Quantum Max Cut on a triangle-free graph with 11 vertices and 15 edges

On 11 qubits, hᵢⱼ = (1 − SWAPᵢⱼ)/2 projects on a singlet. Bound the top eigenvalue λ of Σ hᵢⱼ over the 15 edges 1–2, 1–9, 2–3, 3–4, 3–6, 4–5, 4–8, 5–6, 6–7, 6–10, 7–8, 8–9, 8–11, 9–10, 10–11.

Bounds are rounded outwards (lower ones down, upper ones up). Percentages come from the printed bounds, and the share of λ that the matching achieves is rounded down.

Any state's score bounds λ from below. A maximum cut, {1,3,5,7,8,10} | {2,4,6,9,11}, misses 7–8, and scores 14/2 as a product state. Singlets on the matching 1–9, 3–6, 4–5, 7–8, 10–11 leave 1/4 on the other edges, and score 5 + 10/4 = 7.5.

From above, a star of d edges has Σh ≤ (d+1)/2, so the positive parts of 2⟨h⟩ − 1 form a fractional matching. Its dual, yᵢ + yⱼ ≥ 1 with y = 1/2 on every vertex, gives λ ≤ (15 + 5.5)/2 = 10.25.

Squares of Hermitian operators are nonnegative, and expand by h² = h and {hᵢⱼ, hᵢₖ} = (hᵢⱼ + hᵢₖ − hⱼₖ)/2. Images are under (1 2)(3 9)(4 10)(5 11)(6 8).
  (4 − 2h₁,₂ − 3h₁,₉)² = 16 − 9h₁,₂ − 12h₁,₉ − 3h₂,₉, weight 8, 2 images
  (4 − 2h₃,₄ − 3h₄,₅ − h₄,₈)² = 16 − 8h₃,₄ − 10.5h₄,₅ − 4.5h₄,₈ − 3h₃,₅ − h₃,₈ − 1.5h₅,₈, weight 14, 2 images
  (8 − 3h₃,₆ − 4(h₅,₆ + h₆,₇) − 2h₆,₁₀)² = 64 − 24h₃,₆ − 30(h₅,₆ + h₆,₇) − 17h₆,₁₀ − 6(h₃,₅ + h₃,₇) − 3h₃,₁₀ − 8h₅,₇ − 4(h₅,₁₀ + h₇,₁₀), weight 5, 2 images
  (9 − 6h₁,₉ − 3h₈,₉ − 4h₉,₁₀)² = 81 − 51h₁,₉ − 30h₈,₉ − 38h₉,₁₀ − 9h₁,₈ − 12h₁,₁₀ − 6h₈,₁₀, weight 1, 2 images
The weighted sum is ≥ 0, with constant 2×8×16 + 2×14×16 + 2×5×64 + 2×81 = 1506. Dropping non-edges, each coefficient of −h should reach 150:
  1–2: 2×8×9 = 144, short by 6
  1–9, 2–3: 8×12 + 51 = 147, short by 3 each
  3–4, 9–10: 14×8 + 38 = 150
  3–6, 8–9: 5×24 + 30 = 150
  4–5, 10–11: 14×10.5 = 147, short by 3 each
  4–8, 6–10: 14×4.5 + 5×17 = 148, short by 2 each
  5–6, 8–11: 5×30 = 150
  6–7, 7–8: 5×30 = 150
Since h ≤ 1, λ ≤ (1506 + 22)/150 < 10.1867.

Diagonalization certifies 9.2481 ≤ λ ≤ 9.2482. Measured from the lower end, the stars are 11% off and these squares 10%. At level k of a hierarchy, a semidefinite program finds the best sum of squares of degree-k polynomials in Paulis or swaps:
  Pauli level 1 (30 moments): λ ≤ 13.8342, 50% off
  swap level 1 (540 moments, 0.2 s): λ ≤ 9.4855, 2.6% off
  Pauli level 2 (540 moments, 0.4 s): λ ≤ 9.3334, 0.92% off
  swap level 1 plus products of two edges (1777 moments, 3 s): λ ≤ 9.2507, 0.028% off

Uncertified ⟨h⟩ at swap level 1 (in brackets, the top eigenstate), for one edge of each symmetry class: 0.74 (0.81) on 1–2, 0.68 (0.59) on 1–9, 0.64 (0.66) on 3–4, 0.59 (0.62) on 3–6, 0.75 (0.71) on 4–5, 0.50 (0.50) on 4–8, 0.65 (0.69) on 5–6, 0.57 (0.45) on 6–7. The relaxation puts 17.625 on the 55 pairs within {1…11}, where a total spin ≥ 1/2 allows (11 − 1)(11 + 3)/8 = 17.5. That constraint alone gives 9.4727, closing 5% of the gap.

Total spin 11/2 scores 0. For each lower total spin S, the top eigenvalue, and its bound from swap level 1 with ⟨hS²⟩ = S(S+1)⟨h⟩ imposed:
  S = 9/2, irrep [10,1], dimension 11 − 1 = 10: x/2 ≈ 2.940, where x³ − 12x² + 45x − 53 = 0; bound 2.962
  S = 7/2, irrep [9,2], dimension 55 − 11 = 44: 5.548; bound 5.684
  S = 5/2, irrep [8,3], dimension 165 − 55 = 110: 7.327; bound 7.601
  S = 3/2, irrep [7,4], dimension 330 − 165 = 165: 8.569; bound 8.869
  S = 1/2, irrep [6,5], dimension 462 − 330 = 132: 9.248; bound 9.471
Only S = 1/2 has a bound reaching λ.

By the printed squares alone, the matching achieves 7.5/10.1867 ≥ 73.6% of λ. With an integral matching the star formula would read (15 + 5)/2 = 10, which the squares miss but diagonalization confirms.